E⊗e Jahn–Teller model with spin–orbit splitting: seventh level of a sector

A doublet (σz = ±1, σ₊ = σ₋† = |↑⟩⟨↓|) couples to the two circular components a and b of an untruncated vibration. In units of a's quantum,
H = a†a + b†b + 0.25σz + 0.8(aσ₊ + a†σ₋) + 0.8(b†σ₊ + bσ₋).
Enclose the seventh-lowest eigenvalue E among the states that H connects to |0,0,↓⟩ (no quanta in a, none in b).

Bounds are rounded outwards (lower ones down, upper ones up). Gaps come from the printed numbers.

aσ₊ annihilates |0,0,↓⟩, and b†σ₊ and a†σ₋ alternately generate |0,0,↓⟩, |0,1,↑⟩, |1,1,↓⟩, |1,2,↑⟩, |2,2,↓⟩, …. In this chain d(n) = ⟨n|H|n⟩ and β(n) = ⟨n−1|H|n⟩², counting sites from 0.
|j,j,↓⟩: d(2j) = j + j − 0.25 = 2j − 0.25, β(2j) = 0.64j.
|j,j+1,↑⟩: d(2j+1) = j + (j+1) + 0.25 = 2j + 1.25, β(2j+1) = 0.64(j+1).
Thus d = −0.25, 1.25, 1.75, 3.25, 3.75, 5.25, 5.75, 7.25, … and β = 0, 0.64, 0.64, 1.28, 1.28, 1.92, 1.92, 2.56, ….

For any weight q > 0, a link can lower the energy by at most qψ(n)² + (β/q)ψ(n−1)², by a completed square. So H ≥ diag R, with R(n) = d(n) − q(n) − β(n+1)/q(n+1) and q(0) = 0. For the tail, q(2j) = 0.4j and q(2j+1) = 0.32(j+1) give
R(2j) = 2j − 0.25 − 0.4j − 2 = 1.6j − 2.25,
R(2j+1) = 2j + 1.25 − 0.32(j+1) − 1.6 = 1.68j − 0.67.
Beyond site 13, R(n) ≥ R(14) = 8.95 ≥ x = 5.673, so there the pivots of H − x, eliminated inwards by p(n) = d(n) − x − β(n+1)/p(n+1), are at least q(n). From q(14) = 2.8, rounding down:
p(13): 7.577 − 4.48/2.8 → 5.977
p(12): 6.077 − 4.48/5.977 → 5.327
p(11): 5.577 − 3.84/5.327 → 4.856
p(10): 4.077 − 3.84/4.856 → 3.286
p(9): 3.577 − 3.2/3.286 → 2.603
p(8): 2.077 − 3.2/2.603 → 0.847
p(7): 1.577 − 2.56/0.847 → −1.446
p(6): 0.077 + 2.56/1.446 → 1.847
p(5): −0.423 − 1.92/1.847 → −1.463
p(4): −1.923 + 1.92/1.463 → −0.611
p(3): −2.423 + 1.28/0.611 → −0.329
p(2): −3.923 + 1.28/0.329 → −0.033
p(1): −4.423 + 0.64/0.033 → 14.97
p(0): −5.923 − 0.64/14.97 → −5.966
With six negative pivots, Sylvester's law of inertia allows at most six levels below x, so E ≥ 5.673.

Cutting the chain after site 13 can only raise each level (Ritz). At x = 5.675, rounding up:
p(13): 7.575 → 7.575
p(12): 6.075 − 4.48/7.575 → 5.484
p(11): 5.575 − 3.84/5.484 → 4.875
p(10): 4.075 − 3.84/4.875 → 3.288
p(9): 3.575 − 3.2/3.288 → 2.602
p(8): 2.075 − 3.2/2.602 → 0.846
p(7): 1.575 − 2.56/0.846 → −1.451
p(6): 0.075 + 2.56/1.451 → 1.84
p(5): −0.425 − 1.92/1.84 → −1.468
p(4): −1.925 + 1.92/1.468 → −0.617
p(3): −2.425 + 1.28/0.617 → −0.35
p(2): −3.925 + 1.28/0.35 → −0.267
p(1): −4.425 + 0.64/0.267 → −2.027
p(0): −5.925 + 0.64/2.027 → −5.609
Seven are negative, so E < 5.675.

Likewise, with more digits and enough sites to converge, for levels 1 to 8:
level | uncoupled | lower | upper
1 | −0.25 | −0.6526 | −0.6525
2 | 1.25 | 0.6533 | 0.6534
3 | 1.75 | 1.7933 | 1.7934
4 | 3.25 | 2.5621 | 2.5622
5 | 3.75 | 3.7600 | 3.7601
6 | 5.25 | 4.6401 | 4.6402
7 | 5.75 | 5.6740 | 5.6741
8 | 7.25 | 6.7235 | 6.7236
Levels 3 and 4 stay at least 0.768 apart.

Levels 6 to 8 have the mean spacing D ≈ 1.04. Each row is a separate certificate, whose pivots keep more digits than the worked ones.
last site kept | lower (pivots) | upper (chain cut there) | gap/D | time
6 | 4.15 (tail) | 7.20 | 2.9 | 5 ms
7 | 4.15 (tail) | 6.52 | 2.3 | 4 ms
9 | 5.55 | 5.80 | 0.24 | 3 ms
11 | 5.665 | 5.679 | 0.013 | 4 ms
14 | 5.673993 | 5.674010 | 1.6e-5 | 4 ms
16 | 5.674005698 | 5.674005753 | 5.3e-8 | 6 ms
(tail): set by the least R further out.

The uncertified eigenvector's largest weights are 32% on |4,4,↓⟩, 15% on |4,5,↑⟩ and 14% on |2,2,↓⟩, with ⟨a†a⟩ ≈ 3.21, ⟨b†b⟩ ≈ 3.62 and ⟨σz⟩ ≈ −0.166.